Free energy of the face-cubic antiferromagnet on the medial trellis lattice

The infinite medial trellis lattice has sites A to E in each cell (x,y). The bonds are A–B, A–B(1,0), A–D(1,−1), A–E(0,−1), B–C, B–C(−1,0), C–D, C–E, D–E, D–E(−1,0) and their translates, where a bare letter means cell 0. Each site has a unit vector along one of the axes X, Y, Z or their opposites x, y, z, and cᵢⱼ is the scalar product of two of them. The Boltzmann weight has a factor (1/2)^cᵢⱼ for each bond. Z sums these weights on a box of N sites with free boundaries. Bound p = lim (ln Z)/N, which is −βf per site.

Bounds are rounded outwards (lower ones down, upper ones up). Gaps and percentages come from the printed numbers.

The best product state found is uniform. Its mean log weight is zero, so its entropy gives p ≥ 1.7917 (Gibbs–Bogoliubov).

Order the sites by y, then x, then letter, and write the weight as a product of one factor W per site, which depends on that site and on a few earlier ones, its shield. Summing over the last site turns its W into a number R(shield), and so on backwards, so each site multiplies Z by between min R and max R. Moving a positive factor from some sites in one W to their translates in another leaves p unchanged, and can make R more even. Each site is numbered 0, and its shield 1, 2, … is the first k of its list, but always includes those before the semicolon, with which it interacts.
A: D(1,−1), E(0,−1); A(−1,0), C(−1,0), D(2,−1), E(1,−1)
B: A, C(−1,0), A(−1,0); E(−1,0), D(2,−1), E(1,−1)
C: B; E(−1,0), A, D(2,−1), E(1,−1), D(3,−1)
D: C, E(−1,0); D(−1,0), E(−2,0), A, D(2,−1)
E: D, C; A, E(−1,0), D(2,−1), E(1,−1)
Shield states are listed up to rotations and reflections of all the spins together.

With nothing moved, only the sites that interact with site 0 matter.
A: W = (1/2)^(c₀₁ + c₀₂), so R(XX) = 1/4 + 4 + 4 = 33/4, R(XY) = 2×1/2 + 2 + 2×2 = 7, R(Xx) = 6.
B: W = (1/2)^(c₀₁ + c₀₂ + c₀₃), so R(XXX) = 1/8 + 4 + 8 = 97/8, R(XXY) = R(XYX) = R(XYY) = 1/4 + 1/2 + 2 + 4 + 2 = 35/4, R(XYZ) = 3×1/2 + 3×2 = 15/2, and otherwise R = 13/2.
C: W = (1/2)^c₀₁, and R = 1/2 + 4 + 2 = 13/2 always.
D: W = (1/2)^(c₀₁ + c₀₂), so R(XX) = 1/4 + 4 + 4 = 33/4, R(XY) = 2×1/2 + 2 + 2×2 = 7, R(Xx) = 6.
E: W = (1/2)^(c₀₁ + c₀₂), so R(XX) = 1/4 + 4 + 4 = 33/4, R(XY) = 2×1/2 + 2 + 2×2 = 7, R(Xx) = 6.
Hence 6 × 13/2 × 13/2 × 6 × 6 ≤ e^(5p) ≤ 33/4 × 97/8 × 13/2 × 33/4 × 33/4, and 1.823 ≤ p ≤ 2.140.

At k = 1, move factors from 1,2 of A to 0,2 of D and 1,2 of E to 0,1 of D.
A: W = (1/2)^(c₀₁ + c₀₂) · (6/7)^c₁₂, so R(XX) = 3/14 + 4×6/7 + 24/7 = 99/14, R(XY) = R(Xx) = 2×1/2 + 2 + 2×2 = 7.
B: W = (1/2)^(c₀₁ + c₀₂ + c₀₃), so R(XXX) = 1/8 + 4 + 8 = 97/8, R(XXY) = R(XYX) = R(XYY) = 1/4 + 1/2 + 2 + 4 + 2 = 35/4, R(XYZ) = 3×1/2 + 3×2 = 15/2, and otherwise R = 13/2.
C: W = (1/2)^c₀₁, and R = 1/2 + 4 + 2 = 13/2 always.
D: W = (1/2)^(c₀₁ + c₀₂) · (7/6)^(c₀₁ + c₀₂), so R(XX) = 0.340 + 4 + 2.939 = 7.279, R(XY) = 2×0.5833 + 2 + 2×1.7143 ≈ 6.595, R(Xx) = 6 = 6.000.
E: W = (1/2)^(c₀₁ + c₀₂) · (6/7)^c₁₂, so R(XX) = 3/14 + 4×6/7 + 24/7 = 99/14, R(XY) = R(Xx) = 2×1/2 + 2 + 2×2 = 7.
Hence, rounding outwards, 7 × 13/2 × 13/2 × 6.000 × 7 ≤ e^(5p) ≤ 99/14 × 97/8 × 13/2 × 7.280 × 99/14, and 1.885 ≤ p ≤ 2.053.

At k = 3, move factors from 1,2 of A to 0,2 of D; 1,3 of B to 0,3 of A; 2,3 of B to 0,3 of C; 1,2 of D to 0,2 of C and 1,2 of E to 0,1 of D.
A: W = (1/2)^(c₀₁ + c₀₂) · (5/6)^c₁₂ · (7/6)^c₀₃, so R(XXX) = 0.24306 + 4×0.83333 + 2.85714 ≈ 6.434, R(XXY) = 6.895, R(XXx) = 0.1786 + 4×0.8333 + 3.8889 ≈ 7.401, R(XYX) = R(XYY) = 6.798, R(XYZ) = 7.024, R(XYx) = R(XYy) = 7.262, R(XxX) = R(XxY) = R(Xxx) = 7.229.
B: W = (1/2)^(c₀₁ + c₀₂ + c₀₃) · (6/7)^(c₁₃ + c₂₃), so R(XXX) = 9/98 + 4×36/49 + 288/49 = 873/98, R(XXY) = 1/4 + 1/2 + 2 + 4 + 2 = 35/4, R(XXx) = 49/72 + 4×49/36 + 49/18 = 637/72, R(XYX) = R(XYY) = R(XYZ) = 3/14 + 3/7 + 2×6/7 + 24/7 + 12/7 = 15/2, R(XYx) = R(XYy) = 4×7/6 + 7/12 + 7/3 = 91/12, R(XxX) = R(XxY) = R(Xxx) = 1/2 + 4 + 2 = 13/2.
C: W = (1/2)^c₀₁ · (7/6)^c₀₃ · (11/10)^c₀₂, so R(XXX) = 0.642 + 4 + 1.558 = 6.200, R(XXY) = 6.392, R(XXx) = 6.593, R(XYX) = 6.307, R(XYY) = 6.563, R(XYZ) = 6.533, R(XYx) = 6.771, R(XYy) = 6.503, R(XxX) = 6.416, R(XxY) = 6.678, R(Xxx) = 0.3896 + 4 + 2.5667 ≈ 6.956.
D: W = (1/2)^(c₀₁ + c₀₂) · (6/5)^c₀₂ · (10/11)^c₁₂ · (7/6)^c₀₁, so R(XXX) = R(XXY) = R(XXx) = 0.3182 + 4×0.9091 + 2.5974 = 6.552, R(XxX) = R(XxY) = R(Xxx) = 1.0694 + 4×1.1000 + 1.1314 ≈ 6.601, and otherwise R = 6.564.
E: W = (1/2)^(c₀₁ + c₀₂) · (6/7)^c₁₂, so R(XXX) = R(XXY) = R(XXx) = 3/14 + 4×6/7 + 24/7 = 99/14, and otherwise R = 7.
Hence, rounding outwards, 6.433 × 13/2 × 6.200 × 6.551 × 7 ≤ e^(5p) ≤ 7.401 × 873/98 × 6.957 × 6.601 × 99/14, and 1.876 ≤ p ≤ 1.995.

Next, arbitrary moved factors are optimized for each side separately, the lower one by a local search. The upper bound is then the Markov entropy decomposition, which replaces the entropy per site by that of a site given its shield. Gaps are relative to Δ = p − 1.7918, the gain over uniformly random states, which is 0.147 at the midpoint of the best bounds.
k | shield states | p ≥ | p ≤ | gap/Δ | time
1 | 21 | 1.886 | 2.049 | 111% | 0.1 s
2 | 23 | 1.900 | 2.035 | 92% | 0.1 s
3 | 55 | 1.900 | 1.981 | 55% | 0.1 s
4 | 240 | 1.925 | 1.952 | 18% | 0.3 s
5 | 1,180 | 1.930 | 1.948 | 12% | 0.8 s
6 | 6,240 | 1.9355 | 1.9414 | 4.0% | 8 s

The Bethe approximation, 1.9518, lies 7.1% of Δ above the best upper bound. At k = 4, the upper bound is 2.140 with nothing moved, no better with one-site factors and 1.952 with pairs, as with all factors.

The local distribution that attains the k = 6 upper bound has, uncertified, ⟨cᵢⱼ⟩ = −0.211, against 0 in the product state. With the weight (1/2)^(cᵢⱼ) changed to w^(cᵢⱼ), w = 5/11 gives p ≤ 1.9843 and w = 11/20 gives p ≤ 1.9039. As p is convex in ln w, with slope 2⟨cᵢⱼ⟩, chords to p ≥ 1.9355 prove −0.257 ≤ ⟨cᵢⱼ⟩ ≤ −0.165, averaged over bonds. For the entropy s = p − 2⟨cᵢⱼ⟩ ln(1/2) that means 1.57 ≤ s ≤ 1.72, out of ln 6 = 1.792.